Two electrons and a fixed charge of 1.5: a two-sided bound from Temple's inequality, and the terms that raise the lower bound

Electrons 1 and 2 move around a fixed nucleus of charge 1.5. Their distances from it are a and b, and from each other u, and ∇ acts on the coordinates of both. E is the ground-state energy. In atomic units
  H = −∇²/2 + V, with V = −3/(2a) − 3/(2b) + 1/u.
The task is to bound E from both sides, without a basis set. Proved bounds are rounded outwards at each step, starting from unrounded values. The window and the final percentages come from the printed energies, and a number after “at most” is rounded up.

Use Hylleraas's coordinates s = a + b, t = a − b and u. Let p = ab, and let c = (a² + b² − u²)/(2ab) be the cosine of the angle at the nucleus. So V = 1/u − 3s/(2p), and the configurations are |t| ≤ u ≤ s. The lowest state is unique and has no nodes, so it is a function of s, t and u that is even in t. With Δ = ∇²,
  |∇s|² = 2, |∇t|² = 2, |∇u|² = 2, ∇s·∇t = 0, ∇s·∇u = s(1 − c)/u, ∇t·∇u = t(1 + c)/u, Δs = 2s/p, Δt = −2t/p, Δu = 4/u.

Let E₁ be the next level among states of this form, or the start of their continuum if there is none. On these states (H − E)(H − E₁) ≥ 0, as no level lies between. For a trial state with mean ⟨H⟩ < E₁ and variance σ² = ⟨H²⟩ − ⟨H⟩², that gives
  ⟨H⟩ − σ²/(E₁ − ⟨H⟩) ≤ E ≤ ⟨H⟩ (Temple's inequality).
E₁ may be replaced by a proved lower bound that is still above ⟨H⟩, but not by a variational estimate, which is too high. So first bound E₁ from below.

Leaving out the nonnegative term 1/u can only lower each level. What is left is K = −∇²/2 − 3/(2a) − 3/(2b). The two particles then move independently in hydrogen-like orbitals of energy −9/(8n²), and the two lowest states of this symmetry are 1s² and 1s2s. This proves E₁ ≥ −1.40625.

To keep part of the repulsion, use Bazley's projection. For orthonormal states |i⟩ and the matrix U with entries ⟨i|u|j⟩, Cauchy–Schwarz gives 1/u ≥ Σ|i⟩(U⁻¹)ᵢⱼ⟨j|. Take the N lowest states of K. Then H is above an operator that is K + U⁻¹ on their span, and K on the rest.
  state | level of K | its row of U, up to the diagonal
  1s² | −9/4 | 1.4583
  1s2s | −45/32 | −0.4247, 4.1137
  1s3s | −5/4 | −0.1788, −1.2125, 9.0607
  1s4s | −153/128 | −0.1069, −0.5125, −2.5174, 16.0363
E₁ is at least the smaller of the N × N matrix's second eigenvalue and the first level of K that is left out.
  N | second eigenvalue | first level left out
  2 | −1.143 | −1.250
  3 | −1.172 | −1.196
  4 | −1.172 | −1.170
With the exact U, N = 4 proves E₁ ≥ −1.172.

The better of these is E₁ ≥ −1.172. Now take ψ = P exp(−S). For any function g,
  H(g exp(−S)) = (Wg + ∇S·∇g − Δg/2) exp(−S), with W = V + ΔS/2 − |∇S|²/2.
The variance is the mean square of Hψ/ψ − ⟨H⟩, the deviation of the local energy. Each round shows how much of it lies in a few regions, but chooses its term by scanning a fixed list of 26 terms for P and 1 for S. A constant in a denominator is tried at two values, and the better is used. Terms are ranked by the lower bound that they give. The best term, one of the next four, the one with the lowest ⟨H⟩ and a few drawn at random are shortlisted and optimized more thoroughly, and the best of them is kept. A large variational calculation, which is no part of the proof, is done first to set the regions and the constants, to measure gains and to judge when to stop.
The tables below are only computed. Those of the shortlists use unrounded values, and leave out near-ties with the best. For each state that is kept, P is optimized again after S is rounded, and ⟨H⟩ and σ² are enclosed by quadrature with rigorous error bounds.

Start with S = 1.2s and P = 1. The local energy is
  W = 1/u − 1.44 − 0.3s/p,
so its mean and variance follow from those of its terms, which are shown rounded:
  term | mean | covariances with the terms so far
  1/u | 0.7500 | 0.3975
  s/p | 2.400 | 0.360, 2.880
Then ⟨H⟩ ≈ −1.4100 and σ² ≤ 0.441. Temple's correction is at most 0.441/0.237 ≤ 1.87, which proves −3.29 ≤ E ≤ −1.409.

Round 1. Of six regions, which may overlap, those with the most variance are:
  region | probability | share of σ² | mean deviation there
  u < 0.8 | 11% | 63% | 0.8
  min(a, b) < 0.3 | 7% | 38% | −0.9
  c > 0.8 | 10% | 57% | 0.8
With S = αs, some shortlisted terms for P have these values of ∇S·∇g − Δg/2:
  g = t²u²: −2t²(5 + 2c) − 2u² + 2t²u²/p + 2αst²(1 − c)
  g = st⁴: −12st² + 3st⁴/p + 2αt⁴
  g = u²/s: −4/s − 2u²/s³ + u²/(sp) − 2c/s + 2α − 2αu²/s² − 2αc
  g = t²/(5 + u): −2/(5 + u) + 2t²/(p(5 + u)) + 2t²(2 + c)/(u(5 + u)²) + αst²(c − 1)/(u(5 + u)²) − 2t²/(5 + u)³
  g = t²/(5 + s): −2/(5 + s) + 2t²/(p(5 + s)) + st²/(p(5 + s)²) − 2αt²/(5 + s)² − 2t²/(5 + s)³
  g = u: αs(1 − c)/u − 2/u
With all the parameters optimized again for each shortlisted term:
  term | its coefficient | ⟨H⟩ | σ² | lower bound
  t²u² in P | 0.013 | −1.4009 | 0.306 | −2.74
  st⁴ in P | 0.0021 | −1.4014 | 0.369 | −3.01
  u²/s in P | 0.30 | −1.4464 | 0.141 | −1.962
  t²/(5 + u) in P | 1.6 | −1.4053 | 0.139 | −2.001
  t²/(5 + s) in P | 1.9 | −1.3861 | 0.118 | −1.939
  u in S | −0.32 | −1.4440 | 0.0533 | −1.640
  u in P | 0.44 | −1.4408 | 0.0357 | −1.574
Keep u in P, although u²/s in P gives a lower ⟨H⟩. Rounded, S = 1.46s and P = 1 + 0.44u.
Then ⟨H⟩ ≈ −1.4403 and σ² ≤ 0.0358. Temple's correction is at most 0.0358/0.268 ≤ 0.134, which proves −1.575 ≤ E ≤ −1.440.

Round 2. Of six regions, which may overlap, those with the most variance are:
  region | probability | share of σ² | mean deviation there
  min(a, b) < 0.3 | 9% | 27% | −0.08
  s < 1.2 | 8% | 23% | 0.20
  c > 0.8 | 7% | 20% | −0.22
With S = αs, some shortlisted terms for P have these values of ∇S·∇g − Δg/2:
  g = t²/(1 + u): −2/(1 + u) + 2t²/(p(1 + u)) + 2t²(2 + c)/(u(1 + u)²) + αst²(c − 1)/(u(1 + u)²) − 2t²/(1 + u)³
  g = t²: 2t²/p − 2
  g = u²: 2αs(1 − c) − 6
With all the parameters optimized again for each shortlisted term:
  term | its coefficient | ⟨H⟩ | σ² | lower bound
  t²/(5 + s) in P | 0.65 | −1.46138 | 0.0113 | −1.5006
  t²u² in P | 0.0024 | −1.44490 | 0.0342 | −1.570
  t²/(1 + u) in P | 0.26 | −1.46096 | 0.00642 | −1.4832
  t² in P | 0.10 | −1.46266 | 0.0108 | −1.4998
  u² in P | −0.015 | −1.43883 | 0.0355 | −1.572
Keep t²/(1 + u) in P, although t² in P gives a lower ⟨H⟩. Rounded, S = 1.35s and P = 1 + 0.4u + 0.26t²/(1 + u).
Then ⟨H⟩ ≈ −1.46100 and σ² ≤ 0.00643. Temple's correction is at most 0.00643/0.289 ≤ 0.0223, which proves −1.4834 ≤ E ≤ −1.4610.

Round 3. Of six regions, which may overlap, those with the most variance are:
  region | probability | share of σ² | mean deviation there
  u < 0.8 | 7% | 37% | −0.07
  min(a, b) < 0.3 | 8% | 28% | −0.02
  s < 1.2 | 6% | 28% | −0.05
With S = αs, some shortlisted terms for P have these values of ∇S·∇g − Δg/2:
  g = u/(1 + u): −2/(u(1 + u)) + αs(1 − c)/(u(1 + u)) + 4/(1 + u)² − αs(1 − c)/(1 + u)² − 2u/(1 + u)³
  g = t²u: −2t²(2 + c)/u − 2u + 2t²u/p + αst²(1 − c)/u
  g = s²t²: −2s² − 2t² + 4αst²
With all the parameters optimized again for each shortlisted term:
  term | its coefficient | ⟨H⟩ | σ² | lower bound
  st⁴ in P | 0.00020 | −1.46160 | 0.00612 | −1.4827
  u²/s in P | −0.069 | −1.45998 | 0.00415 | −1.4744
  u/(1 + u) in P | 0.18 | −1.46044 | 0.00429 | −1.4753
  t²u in P | 0.0026 | −1.46162 | 0.00618 | −1.4830
  u in S | 0.052 | −1.45900 | 0.00596 | −1.4797
  s²t² in P | 0.0035 | −1.46365 | 0.00506 | −1.4810
Keep u²/s in P, although s²t² in P gives a lower ⟨H⟩. Rounded, S = 1.37s and P = 1 + 0.46u + 0.27t²/(1 + u) − 0.07u²/s.
Then ⟨H⟩ ≈ −1.46023 and σ² ≤ 0.00410. Temple's correction is at most 0.00410/0.288 ≤ 0.0143, which proves −1.4746 ≤ E ≤ −1.4602.

Round 4. Of six regions, which may overlap, those with the most variance are:
  region | probability | share of σ² | mean deviation there
  u < 0.8 | 8% | 24% | −0.01
  min(a, b) < 0.3 | 8% | 34% | within ±0.005
  max(a, b) > 3 | 6% | 33% | −0.14
With S = αs, some shortlisted terms for P have these values of ∇S·∇g − Δg/2:
  g = 1/(1 + s): s/(p(1 + s)²) − 2α/(1 + s)² − 2/(1 + s)³
  g = s³: −6s − 3s³/p + 6αs²
  g = st²u: −st²(5 + c)/u − 2su + st²u/p + αs²t²(1 − c)/u + 2αt²u
With all the parameters optimized again for each shortlisted term:
  term | its coefficient | ⟨H⟩ | σ² | lower bound
  1/(1 + s) in P | 0.13 | −1.46093 | 0.00330 | −1.4724
  s³ in P | 0.0011 | −1.46032 | 0.00395 | −1.4740
  t² in P | 0.021 | −1.46104 | 0.00366 | −1.4737
  t²u in P | 0.0052 | −1.46138 | 0.00352 | −1.4735
  st²u in P | 0.0027 | −1.46262 | 0.00304 | −1.4731
Keep 1/(1 + s) in P, although st²u in P gives a lower ⟨H⟩. Rounded, S = 1.36s and P = 1 + 0.5u + 0.28t²/(1 + u) − 0.08u²/s + 0.12/(1 + s).
Then ⟨H⟩ ≈ −1.46085 and σ² ≤ 0.00337. Temple's correction is at most 0.00337/0.288 ≤ 0.0118, which proves −1.4727 ≤ E ≤ −1.4608.

Round 5. Of six regions, which may overlap, those with the most variance are:
  region | probability | share of σ² | mean deviation there
  min(a, b) < 0.3 | 8% | 29% | within ±0.005
  max(a, b) > 3 | 6% | 39% | −0.13
  c > 0.8 | 7% | 14% | −0.020
With S = αs, some shortlisted terms for P have these values of ∇S·∇g − Δg/2:
  g = s: 2α − s/p
  g = t⁴u: −2t⁴(3 + 2c)/u − 12t²u + 4t⁴u/p + αst⁴(1 − c)/u
With all the parameters optimized again for each shortlisted term:
  term | its coefficient | ⟨H⟩ | σ² | lower bound
  s in P | 0.031 | −1.46058 | 0.00335 | −1.4722
  t²u² in P | 0.0021 | −1.46302 | 0.00226 | −1.4708
  t² in P | 0.055 | −1.46340 | 0.00181 | −1.4696
  t⁴u in P | 0.00023 | −1.46177 | 0.00285 | −1.4716
  t²u in P | 0.011 | −1.46360 | 0.00179 | −1.4697
  st²u in P | 0.0041 | −1.46413 | 0.00172 | −1.4700
Keep t² in P, although st²u in P gives a lower ⟨H⟩. Rounded, S = 1.34s and P = 1 + 0.52u + 0.19t²/(1 + u) − 0.09u²/s + 0.2/(1 + s) + 0.054t².
Then ⟨H⟩ ≈ −1.463315 and σ² ≤ 0.00187. Temple's correction is at most 0.00187/0.291 ≤ 0.00643, which proves −1.46975 ≤ E ≤ −1.46331.

Round 6. Of six regions, which may overlap, those with the most variance are:
  region | probability | share of σ² | mean deviation there
  u < 0.8 | 7% | 30% | −0.032
  min(a, b) < 0.3 | 8% | 30% | within ±0.0005
  max(a, b) > 3 | 7% | 32% | −0.082
With S = αs, some shortlisted terms for P have these values of ∇S·∇g − Δg/2:
  g = su²: 2s(c − 4) − su²/p + 2αs²(1 − c) + 2αu²
  g = s²: −2 − 2s²/p + 4αs
  g = t²u/s: −3t²(1 + c)/(su) − 2u/s − 2t²u/s³ + 3t²u/(sp) − 2αt²u/s² + αt²(1 − c)/u
With all the parameters optimized again for each shortlisted term:
  term | its coefficient | ⟨H⟩ | σ² | lower bound
  su² in P | −0.0013 | −1.463215 | 0.00183 | −1.46950
  s² in P | 0.011 | −1.463386 | 0.00166 | −1.46909
  t²u/s in P | −0.0077 | −1.463481 | 0.00177 | −1.46955
  u/(1 + u) in P | 0.19 | −1.464100 | 8.51×10⁻⁴ | −1.46701
  s²t² in P | 0.0018 | −1.464285 | 0.00142 | −1.46916
Keep u/(1 + u) in P, although s²t² in P gives a lower ⟨H⟩. Rounded, S = 1.31s and P = 1 + 0.4u + 0.18t²/(1 + u) − 0.045u²/s + 0.3/(1 + s) + 0.066t² + 0.19u/(1 + u).
Then ⟨H⟩ ≈ −1.464087 and σ² ≤ 8.70×10⁻⁴. Temple's correction is at most 8.70×10⁻⁴/0.292 ≤ 0.00298, which proves −1.46707 ≤ E ≤ −1.46408.

Round 7. Of six regions, which may overlap, those with the most variance are:
  region | probability | share of σ² | mean deviation there
  u < 0.8 | 7% | 20% | 0.012
  min(a, b) < 0.3 | 8% | 27% | 0.004
  max(a, b) > 3 | 8% | 45% | −0.063
With S = αs, some shortlisted terms for P have these values of ∇S·∇g − Δg/2:
  g = u⁴: 4αsu²(1 − c) − 20u²
  g = su: s(c − 3)/u − su/p + αs²(1 − c)/u + 2αu
With all the parameters optimized again for each shortlisted term:
  term | its coefficient | ⟨H⟩ | σ² | lower bound
  s²t² in P | 0.0014 | −1.464704 | 5.77×10⁻⁴ | −1.46667
  st²u in P | 0.0017 | −1.464646 | 6.29×10⁻⁴ | −1.46680
  t²/(5 + s) in P | −0.62 | −1.464528 | 5.28×10⁻⁴ | −1.46633
  u⁴ in P | no gain (meaning under about 1% of what is left to gain)
  su in P | −0.0049 | −1.464063 | 8.55×10⁻⁴ | −1.46699
Keep t²/(5 + s) in P, although s²t² in P gives a lower ⟨H⟩. Rounded, S = 1.31s and P = 1 + 0.385u + 0.22t²/(1 + u) − 0.03u²/s + 0.31/(1 + s) + 0.145t² + 0.21u/(1 + u) − 0.62t²/(5 + s).
Then ⟨H⟩ ≈ −1.464581 and σ² ≤ 5.18×10⁻⁴. Temple's correction is at most 5.18×10⁻⁴/0.292 ≤ 0.00178, which proves −1.46637 ≤ E ≤ −1.46458.
In one more round, the best term closes less than a fifth of the gap from the last table's best bound to the large calculation's E, so stop here.

The window is 0.0018 wide, at most 0.53% of the binding energy below the continuum at −1.125. The large variational calculation gives E ≈ −1.46528 and E₁ ≤ −1.158 (computed). So 61% of the window lies below E, and a better bound on E₁ could cut Temple's correction by at most 5%.